Temple's bound with a proved gap for a 12-site piece of the triangular lattice in the Hubbard model

The sites, with one orbital each, lie on a triangular grid:

 1   2       3
   4   5   6   7
         8       9
      10  11  12

The 17 nearest-neighbour bonds are 1–2, 4–5–6–7, 10–11–12, 1–4, 2–4, 2–5, 3–6, 3–7, 5–8, 6–8, 7–9, 8–10, 8–11 and 9–12. The Hamiltonian is H = −t Σ hᵢⱼ + U Σ nᵢ↑nᵢ↓, where hᵢⱼ = Σσ (c†ᵢσ cⱼσ + h.c.) hops along a bond. Here t = −1 and U = 1.5, so energies are in units of |t|.

With five electrons and total spin 1/2, this finite lattice model has 8,580 multiplets, with energies E₀ ≤ E₁ ≤ …. We bound E₀ from both sides, using only products of the Hamiltonian with vectors.

Bounds are rounded outwards: lower ones (including Temple's ρ) down, and upper ones (the mean energies) up. Differences and percentages come from the printed numbers.

Temple's inequality says that a state with mean energy m and variance σ² gives E₀ ≥ m − σ²/(ρ − m), provided that m < ρ ≤ E₁. It follows from ⟨(H − E₀)(H − ρ)⟩ ≥ 0. A Ritz value for E₁ is an upper bound, so it can't serve as ρ. But the repulsion is positive, so no level Eⱼ falls as U grows, and at U = 0 all are known. The one-electron levels are −2, −1.9457, −1.5321, −1.2557, −1, −0.7859, −0.3473, 0.2190, 1.3056, 1.8794, 2.3150 and 3.1477. Listing their occupations from the lowest up, the free doublets begin:

level | occupations | energy
E₀ | 221 | −9.4235
E₁ | 2201 | −9.1471
E₂ | 212 | −9.0099
E₃ | 122 | −8.9556
E₄ | 22001 | −8.8914
E₅–E₆ | 2111 | −8.7335
E₇–E₈ | 1211 | −8.6792
E₉ | 220001 | −8.6773
E₁₀–E₁₁ | 21101 | −8.4778
E₁₂ | 2102 | −8.4571
E₁₃–E₁₄ | 12101 | −8.4235
E₁₅ | 1202 | −8.4028
E₁₆ | 2021 | −8.3199
E₁₇–E₁₈ | 1121 | −8.2656
E₁₉–E₂₀ | 211001 | −8.2637
E₂₁ | 2200001 | −8.2387
E₂₂ | 0221 | −8.2113
E₂₃–E₂₄ | 121001 | −8.2094
E₂₅–E₂₆ | 21011 | −8.2014
E₂₇–E₂₈ | 12011 | −8.1471
E₂₉ | 20201 | −8.0642

The free E₁ gives ρ = −9.148, but at U = 1.5 the best trial state has m = −8.7374636, which is above it. So start from E₂₉ ≥ −8.065 and raise U in steps, with the start and the steps planned from the numerical low spectrum up to the final U. Eⱼ ≥ x means that at most j levels lie below x, so finding i of them in a window under x leaves at most j − i below the window, there and at all larger U. Residuals verify each value to 10⁻⁴ (0.4 s in all, without the planning).

U | known | eigenvalues found below that | conclusion
0.1 | E₂₉ ≥ −8.065 | −8.0854, −8.1069, −8.1403, −8.1471, −8.1525, −8.1543, −8.1679, −8.1802, −8.2018, −8.2026, −8.2128, −8.2197, −8.2468 | E₁₆ ≥ −8.247
0.25 | E₁₆ ≥ −8.247 | −8.2548, −8.2702, −8.3018, −8.3223, −8.3423, −8.3911 | E₁₀ ≥ −8.392
0.45 | E₁₀ ≥ −8.392 | −8.4063, −8.4236, −8.4393, −8.4832, −8.5260 | E₅ ≥ −8.527
0.7 | E₅ ≥ −8.527 | −8.5317, −8.5659, −8.6280 | E₂ ≥ −8.629
1.05 | E₂ ≥ −8.629 | −8.6401 | E₁ ≥ −8.641

So ρ = −8.641 is valid at U = 1.5, whereas such a chain from E₁₇ or E₂₇ is estimated to end near −8.72. The trial states are Lanczos vectors grown from the free ground doublet, which has Σ⟨nᵢ↑nᵢ↓⟩ = 0.0148 + 2×0.0133 + 2×0.0012 + 0.1793 + 2×0.1185 + 2×0.0385 + 2×0.0439 = 0.6249, and so m ≈ −9.4235 + 1.5×0.6249. The tridiagonal matrix begins with −8.49, −2.80, −2.37, 0.48, 2.10 on its diagonal and 0.95, 3.01, 3.66, 5.16 beside it. Lehmann's bound is Temple's for the vector of the same Krylov space that makes it highest. Widths are shares of the 0.251 that m gains in all.

Lanczos steps | m ≥ E₀ | σ² | ρ − m | Temple | width | Lehmann | width
0 | −8.486 | 0.902 | −0.155 | no bound | – | no bound | –
1 | −8.640 | 0.233 | −0.001 | no bound | – | no bound | –
2 | −8.6884 | 0.130 | 0.0474 | −11.44 | 1096% | −10.59 | 758%
3 | −8.7084 | 0.0814 | 0.0674 | −9.92 | 483% | −9.36 | 260%
4 | −8.720 | 0.0398 | 0.079 | −9.23 | 203% | −8.99 | 108%
6 | −8.7307 | 0.0152 | 0.0897 | −8.91 | 71% | −8.803 | 29%
8 | −8.735 | 0.00636 | 0.094 | −8.803 | 27% | −8.761 | 10%
10 | −8.7367 | 0.00271 | 0.0957 | −8.766 | 12% | −8.7466 | 3.9%
12 | −8.7373 | 0.000726 | 0.0963 | −8.7449 | 3.0% | −8.7406 | 1.3%
15 | −8.737453 | 0.000049 | 0.096453 | −8.73797 | 0.21% | −8.73774 | 0.11%
20 | −8.7374636 | 0.00000075 | 0.0964636 | −8.737472 | 0.0033% | −8.737469 | 0.0022%

Taking E₀ ≈ −8.7374636, after six steps the upper bound is off by 0.0068 and Temple's by 0.17. The inequality allows the admixed states to sit at ρ, 0.0965 above E₀, while their typical excitation energy σ²/(m − E₀) is 0.0152/0.0068 ≈ 2.2. The numerical E₁ ≈ −8.487 in place of ρ would narrow Temple's last bracket by a factor of 2.60. Temple's last bound is −8.737472, and Lehmann's best gives −8.737469 ≤ E₀ ≤ −8.7374636. This doublet is nondegenerate, with the next at least 0.0964636 higher.